A particle in a wavy disc with the harmonics 1, 4 and 5

A hard wall follows (1.5ρ cos t, ρ sin t), with ρ = 1 + 0.3 cos t + 0.05 cos 4t − 0.05 cos 5t. Bound the lowest eigenvalue λ of the continuum −∇² inside.

Bounds, including those on the sums u and v, are rounded outwards (lower ones down, upper ones up). Percentages come from the printed bounds.

The area is 1.57125π, so Faber–Krahn gives λ ≥ 3.680. In polar coordinates, these two sums solve −∇²ψ = k²ψ exactly, for k = 1.94 and 2.04:

u = J₀(1.94r) + 0.56 J₁(1.94r) cos θ + 0.62 J₂(1.94r) cos 2θ + 0.44 J₃(1.94r) cos 3θ + 0.94 J₄(1.94r) cos 4θ − 2.5 J₅(1.94r) cos 5θ
v = J₀(2.04r) + 0.81 J₁(2.04r) cos θ + 0.43 J₂(2.04r) cos 2θ + 0.83 J₃(2.04r) cos 3θ + 0.16 J₄(2.04r) cos 4θ − 1.1 J₅(2.04r) cos 5θ

Along the part of the wall that symmetry doesn't repeat, with each term rounded to three decimals and left out if that gives zero:

t | r, θ | u on the wall | v on the wall
0° | 1.950, 0.0° | −0.402 + 0.011 + 0.256 + 0.183 + 0.233 − 0.270 = 0.011 | −0.399 − 0.047 + 0.159 + 0.356 + 0.044 − 0.142 = −0.029
15° | 1.916, 10.1° | −0.400 + 0.026 + 0.247 + 0.156 + 0.170 − 0.160 = 0.039 | −0.402 − 0.024 + 0.156 + 0.305 + 0.033 − 0.085 = −0.017
30° | 1.779, 21.1° | −0.373 + 0.082 + 0.214 + 0.076 + 0.019 + 0.050 = 0.068 | −0.394 + 0.063 + 0.140 + 0.151 + 0.004 + 0.027 = −0.009
45° | 1.527, 33.7° | −0.247 + 0.165 + 0.116 − 0.026 − 0.084 + 0.100 = 0.024 | −0.296 + 0.199 + 0.080 − 0.052 − 0.017 + 0.054 = −0.032
60° | 1.260, 49.1° | −0.021 + 0.187 − 0.039 − 0.076 − 0.062 + 0.018 = 0.007 | −0.083 + 0.254 − 0.028 − 0.161 − 0.012 + 0.010 = −0.020
75° | 1.098, 68.1° | 0.150 + 0.118 − 0.170 − 0.060 + 0.002 − 0.022 = 0.018 | 0.089 + 0.166 − 0.125 − 0.128 − 0.012 = −0.010
90° | 1.050, 90.0° | 0.203 − 0.224 + 0.034 = 0.013 | 0.143 − 0.165 + 0.007 = −0.015
105° | 1.036, 111.9° | 0.218 − 0.120 − 0.159 + 0.052 + 0.001 + 0.017 = 0.009 | 0.158 − 0.171 − 0.117 + 0.112 + 0.009 = −0.009
120° | 0.974, 130.9° | 0.288 − 0.213 − 0.029 + 0.041 − 0.025 − 0.006 = 0.056 | 0.232 − 0.306 − 0.021 + 0.089 − 0.005 − 0.003 = −0.014
135° | 0.896, 146.3° | 0.376 − 0.270 + 0.069 + 0.008 − 0.013 − 0.009 = 0.161 | 0.324 − 0.392 + 0.052 + 0.016 − 0.003 − 0.005 = −0.008
150° | 0.935, 158.9° | 0.332 − 0.304 + 0.142 − 0.020 + 0.002 − 0.003 = 0.149 | 0.277 − 0.439 + 0.106 − 0.043 − 0.002 = −0.101
165° | 1.101, 169.9° | 0.146 − 0.311 + 0.222 − 0.057 + 0.031 + 0.015 = 0.046 | 0.085 − 0.438 + 0.163 − 0.122 + 0.006 + 0.008 = −0.298
180° | 1.200, 180.0° | 0.040 − 0.299 + 0.260 − 0.081 + 0.054 + 0.035 = 0.009 | −0.022 − 0.413 + 0.189 − 0.172 + 0.011 + 0.020 = −0.387

A fine grid with a bound on the second derivative proves u ≥ 0.0055 and v ≤ −0.0060 on the whole wall. As v(0) = 1, a nodal domain of v lies inside, so λ ≤ 2.04² = 4.1616. If u were negative somewhere inside, that nodal domain would have the level 1.94², and so by Faber–Krahn an area of at least 1.536π. For r ≤ 0.2, |Jₘ(x)| ≤ (x/2)ᵐ/m! gives u ≥ J₀(0.388) − 0.121 > 0. The remaining area 1.53125π is too small. So u is positive, and by Barta λ ≥ 1.94² = 3.7636. Linear programs for the coefficients, which must leave a margin for the gaps in the grid, give:

highest order | lower | upper | gap/upper | time
0 | 1.52 | none found | – | 0.2 s
1 | 2.21 | 5.44 | 59% | 0.3 s
2 | 3.33 | 4.78 | 30% | 0.5 s
4 | 3.62 | 4.19 | 14% | 0.7 s
7 | 3.91 | 4.08 | 4.2% | 1.0 s
11 | 3.954 | 4.039 | 2.1% | 1.4 s
17 | 3.955 | 4.038 | 2.1% | 1.9 s

The best lower bound, 3.955, beats Faber–Krahn by 7.5%.